Vibrational levels v = 0 to 4 of ²³Na⁹Be

The ²Σ⁺ state of ²³Na⁹Be, not rotating and with electron spin ignored, is modelled in cm⁻¹ on the whole line by

H = −4.4 d²/dx² + V, V = 2596y² + 230y³ − 160y⁴ − 130y⁵ + 50y⁶, y = 1 − e⁻ˣ < 1.

Here x = 1.3(r − 2.898) for a bond length r in Å, and the reduced mass 6.4742 u gives the kinetic coefficient K = 4.4. V was fitted to B3LYP/def2-TZVPP energies from 2.49 to 3.73 Å (rms error 0.4 cm⁻¹ about its unrounded minimum) and made to keep a single well outside that range; the rounded numbers define H.

Enclose the eigenvalues E₀ < … < E₄. Could a single Morse curve have these 5 levels? All claims are about this model, not about experiment.

Bounds, including derived ones and any figure marked "at least", are rounded outwards (lower ones down, upper ones up). Unless stated otherwise, widths and differences come from the printed numbers.

A lower bound on E₄ from a trial function needs one on E₅ first. The Morse curve M = 2500(y + 0.02)² − 19 lies under V, since V − M ≈ 18 − 100y + 96y² + 230y³ − 160y⁴ − 130y⁵ + 50y⁶ is never negative for y ≤ 1 (Sturm's theorem). Its levels, 213.957(v + ½) − 4.4(v + ½)² − 19, are lower bounds by the min–max principle: E₀ ≥ 86.8, E₁ ≥ 292.0, E₂ ≥ 488.3, E₃ ≥ 675.9, E₄ ≥ 854.7 and E₅ ≥ 1024.6.

As trial functions take φ_v = exp(−(23.8 − v)x − 24.1e⁻ˣ) L_v^(47.6 − 2v)(48.2e⁻ˣ), with L a Laguerre polynomial. They are the eigenfunctions of a Morse curve close to 2555.6(y + 0.0083)², and their mean energies ε and variances σ² are rational. Kato's inequalities, ε − σ²/(β − ε) ≤ E_v ≤ ε + σ²/(ε − α) for E_(v−1) ≤ α < ε < β ≤ E_(v+1), pass each level's best bound so far to its neighbour. Going down, the first step is 874.5703 − 60.506/(1024.6 − 874.5703) for E₄. Going up from E₀ ≤ 105.746, the first step is 310.8391 + 34.391/205.0931 for E₁.

v | ε | σ² | lower | upper
0 | 105.7452 | 19.75 | 105.648 | 105.746
1 | 310.8391 | 34.391 | 310.663 | 311.007
2 | 507.3963 | 30.270 | 507.235 | 507.551
3 | 695.3318 | 35.553 | 695.133 | 695.522
4 | 874.5703 | 60.506 | 874.166 | 874.909

Lehmann's method uses all functions at once: if (H − λ)(H − 1024.6) is negative on a j-dimensional space, at least j levels lie between λ and 1024.6, and as at most 5 lie below that, E_(5−j) > λ. Take exp(−(19.8 + k)x − 24.1e⁻ˣ) for k = 0, …, N − 1, which span φ₀ to φ₄ at N = 5. With Ritz values from above, the widths, in parts per million of the fundamental (205.2 cm⁻¹), are as follows. The first row is the table above, and the others are taken before rounding. Only the first row's time includes optimizing the exponents.

functions | E₀ | E₁ | E₂ | E₃ | E₄ | time
one each | 480 | 1700 | 1500 | 1900 | 3600 | 500 ms
N = 5 | 3.6 | 41 | 140 | 430 | 1700 | 6 ms
N = 9 | <0.001 | <0.001 | 0.0052 | 0.085 | 5.4 | 10 ms
N = 13 | <0.001 | <0.001 | <0.001 | <0.001 | <0.001 | 10 ms

Combining the same 5 functions divides the width by 130 for E₀, and by 2.1 for E₄. For v = 1 and 2, ε is provably below E_v (by up to 0.016), so the mean alone would have been a false upper bound. The best of these enclosures for ²³Na⁹Be, rounded outwards, are:

v | E_v | E_v − 2E_(v−1) + E_(v−2)
0 | [105.66221, 105.66222] | –
1 | [310.85267, 310.85268] | –
2 | [507.41206, 507.41207] | [−8.63109, −8.63105]
3 | [695.29773, 695.29774] | [−8.67374, −8.67370]
4 | [874.46479, 874.46480] | [−8.71863, −8.71859]

A Morse spectrum has equal second differences, so these levels are not one. Extrapolating it from the lowest three gives 6E₂ − 8E₁ + 3E₀ for v = 4. That lies in [874.63755, 874.63772], and is too high by at least 0.17 cm⁻¹.

Gaps and ratios use the printed bounds unless stated. Intermediate decimals and uncertified values are each rounded from full precision.